Weighted clusters for the spin-1/2 XXZ model on the square-hexagon-dodecagon lattice, J = (1, 1, 1), Δ = 0.5

Spins 1/2 sit on the infinite square-hexagon-dodecagon lattice (4.6.12). Its 2D cell has twelve sites (A1 to A12), and A10(−1,1) is A10 shifted by (−1,1) cells. Each cell's 18 bonds form three symmetry classes:
class 1, J₁ = 1: A1–A4, A2–A3, A5–A6, A7–A9, A8–A11, A10–A12 (making dimers)
class 2, J₂ = 1: A1–A2, A3–A4, A5–A11, A6–A8, A7–A10, A9–A12 (making dimers)
class 3, J₃ = 1: A1–A5, A2–A10(−1,1), A3–A8(0,1), A4–A9, A6–A7, A11–A12(−1,0) (making dimers)
H = Σ J (SˣᵢSˣⱼ + SʸᵢSʸⱼ + Δ SᶻᵢSᶻⱼ) counts each bond once, with Δ = 0.5 and ħ = 1. Bound the ground-state energy per site, e.

Bounds are rounded outwards (lower ones down, upper ones up). Unless stated otherwise, gaps and percentages come from the printed numbers.

Let t₁, t₂, t₃ be the means of ⟨SˣSˣ + SʸSʸ⟩ over each class and z₁, z₂, z₃ those of ⟨SᶻSᶻ⟩ over each class. Then e = 0.5 t₁ + 0.5 t₂ + 0.5 t₃ + 0.25 z₁ + 0.25 z₂ + 0.25 z₃. One bond splits by its total Sᶻ, with levels −0.625, 0.375, 0.125. Term by term, e ≥ −(3/2) × 0.625 = −0.9375.

Any state bounds e from above. These repeat a unit along the given cell vectors, perhaps with commuting or disjoint gates on top, so that interval arithmetic can evaluate them on the infinite lattice.
optimized unit | repeated by | e ≤
twelve unentangled spins | (1,0) (0,1) | −0.375 + 10⁻⁶
twelve spins with 18 commuting gates exp(−iθSᶻSᶻ), one a bond, in local axes | (1,0) (0,1) | −0.4641
one 12-site cluster | (1,0) (0,1) | −0.4648
one 12-site cluster joined by two 4-site gates | (1,0) (0,1) | −0.4786

For Anderson's cluster bound, spread one cell's total couplings, 6 for t₁, 6 for t₂, 6 for t₃, 3 for z₁, 3 for z₂ and 3 for z₃, over the matching terms in a cluster, to make an operator W. Averaged over its symmetry copies, ⟨W⟩ = 12e in the ground state, so e ≥ λ/12 for its lowest eigenvalue λ. The weights can be tuned, and other terms added with weights that cancel over equivalent places, since neither changes that average. These are six of 50 clusters tried with tuned weights, each the best trade-off of bound and simplicity in its size range, except V, picked as a weaker contrast:
I, a class-1 bond with its four neighbours: A1, A4, A2, A3, A5, A9
II, A1 with its three neighbours and four further sites: A1, A4, A5, A2, A3, A6, A10(−1,1), A11
III, A1 with its three neighbours and six further sites: A1, A4, A5, A2, A3, A9, A6, A10(−1,1), A11, A8(0,1)
IV, a class-2 bond with its four neighbours and six further sites: A1, A2, A3, A4, A5, A10(−1,1), A9, A8(0,1), A6, A12(−1,1), A11, A7(−1,1)
V, a square with its four neighbours and four further sites: A1, A2, A3, A4, A5, A9, A8(0,1), A10(−1,1), A6, A7, A11(0,1), A12(−1,1)
VI, a class-1 bond with its four neighbours and eight further sites: A1, A4, A2, A3, A5, A9, A6, A7, A8(0,1), A10(−1,1), A11, A12, A8, A10

The table has certified lower bounds on e, with the number of free weights in brackets. The gap is from a row's best bound to the best trial state's energy, relative to that energy's magnitude, 0.4786.
cluster | sites | bonds by class | equal weights | tuned weights | added pair terms | added four-site terms | gap | seconds
I | 6 | 2+2+2 | −0.5658 | −0.5346 (2) | none free | −0.5346 (3) | 12% | 0.3
II | 8 | 3+3+2 | −0.5456 | −0.5153 (10) | −0.5123 (26) | not run | 7.0% | 0.5
III | 10 | 3+3+4 | −0.5258 | −0.5061 (14) | −0.4984 (54) | not run | 4.1% | 1
IV | 12 | 4+4+4 | −0.5266 | −0.5021 (8) | −0.4982 (30) | not run | 4.1% | 2
V | 12 | 6+2+6 | −0.5723 | −0.5080 (4) | −0.5026 (10) | not run | 5.0% | 2
VI | 14 | 6+6+5 | −0.5292 | −0.4978 (14) | −0.4946 (56) | not run | 3.3% | 18
On VI, tuned weights close 62% of the gap from −0.5292 and added pair terms 6.3%. The 10 sites of III beat the 12 of V by 0.0042.

Number the sites of IV from 1 to 12. Each row's terms share its weight evenly.
for | terms | equal weight | mean in a ground state of that W | tuned weight
t₁ | 1–4, 2–3 | 3 | −0.244 | 5
t₁ | 5–9, 6–10 | 3 | −0.337 | 1
t₂ | 1–2 | 1.5 | −0.330 | 3.2
t₂ | 3–4 | 1.5 | −0.220 | 1.9
t₂ | 5–11, 6–12 | 3 | −0.337 | 0.9
t₃ | 1–5, 2–6 | 3 | −0.220 | 4.9
t₃ | 3–8, 4–7 | 3 | −0.391 | 1.1
z₁ | 1–4, 2–3 | 1.5 | −0.070 | 2
z₁ | 5–9, 6–10 | 1.5 | −0.118 | 1
z₂ | 1–2 | 0.75 | −0.113 | 1.4
z₂ | 3–4 | 0.75 | −0.060 | 0.4
z₂ | 5–11, 6–12 | 1.5 | −0.118 | 1.2
z₃ | 1–5, 2–6 | 1.5 | −0.055 | 1.2
z₃ | 3–8, 4–7 | 1.5 | −0.159 | 1.8
Equal weights let t₃ be −0.391 on 3–8 but −0.220 on the equivalent 1–5. Tuning gives these two terms the weights 0.55 and 2.5, and both means become −0.274 in a mixture of the tuned W's lowest states. For total Sᶻ = 0, 1, 2, 3, 4, W's lowest levels are −6.0244, −5.9896, −5.8601, −5.4067, −4.3102, and no other sector goes below the least of them. With these rounded weights, interval Cholesky factorization proves W ≥ −6.0244, so e ≥ −0.5021.

That optimum still tells apart operators that the lattice makes equivalent. Added terms equalize the sets (a), (b) and (c) in turn, each the best of up to four tried, using three of the 22 further free weights.
set | added terms | mean just before its turn | weight
(a) | SˣSˣ + SʸSʸ on 5–6 | −0.183 | 0.36
(a) | SˣSˣ + SʸSʸ on 7–8 | −0.300 | −0.36
(b) | SˣSˣ + SʸSʸ on 3–9, 4–10 | 0.189 | −0.23
(b) | SˣSˣ + SʸSʸ on 7–11, 8–12 | 0.229 | 0.23
(c) | SˣSˣ + SʸSʸ on 1–3, 2–4 | 0.210 | −0.68
(c) | SˣSˣ + SʸSʸ on 9–11, 10–12 | 0.230 | 0.68
The 14 earlier weights are now 4.65, 1.35, 2.4, 1.64, 1.96, 4.27, 1.73, 1.94, 1.06, 1.7, 1.23, 0.07, 1.87, 1.13. With this rounding, W ≥ −5.9902, so e ≥ −0.4992, a gain of 0.0029. With unrounded weights, the three steps bring 69%, 13% and 18% of the gain. The table's −0.4982 comes from a separate certificate, with all 30 free weights tuned to seven decimals.

The best lower bound is the table's entry for VI with added pair terms, whose certificate isn't printed. So −0.4946 ≤ e ≤ −0.4786, which is 0.1036 to 0.1196 below the unentangled state's −0.375. Quantum Monte Carlo on 768 sites at temperature 1/40 gives an uncertified −0.4823 ± 0.0001, 77% of the way from the lower bound to the upper.
uncertified mean | optimum of cluster VI | best trial state | difference × coefficient in e
t₁ | −0.2894 | −0.2937 | −0.0022
t₂ | −0.2905 | −0.2876 | 0.0015
t₃ | −0.2795 | −0.2551 | 0.0122
z₁ | −0.0878 | −0.0869 | 0.0002
z₂ | −0.0881 | −0.0844 | 0.0009
z₃ | −0.0834 | −0.0708 | 0.0032
The last column adds up to 0.0158, which differs from cluster VI's gap of 0.0160 owing to rounding.

Retuning cluster IV, without added terms, at other values of Δ gives these bounds, beside some of its uncertified means:
Δ | e ≥ | z₁ | z₂ | z₃
−0.1 | −0.4344 | −0.06 | −0.06 | −0.06
0.1 | −0.4543 | −0.07 | −0.07 | −0.07
0.3 | −0.4768 | −0.08 | −0.08 | −0.07
0.7 | −0.5309 | −0.11 | −0.11 | −0.09
0.9 | −0.5642 | −0.12 | −0.12 | −0.11
1.3 | −0.6483 | −0.17 | −0.17 | −0.15
Used as a trial state at another Δ, the original ground state has energy e + (0.5 z₁ + 0.5 z₂ + 0.5 z₃)(Δ − 0.5), which can't be below that row's bound. Since e ≤ −0.4786, Δ = 1.3 gives 0.5 z₁ + 0.5 z₂ + 0.5 z₃ ≥ (−0.6483 + 0.4786)/0.8 ≥ −0.213 and Δ = −0.1 gives 0.5 z₁ + 0.5 z₂ + 0.5 z₃ ≤ (−0.4344 + 0.4786)/(−0.6) ≤ −0.073.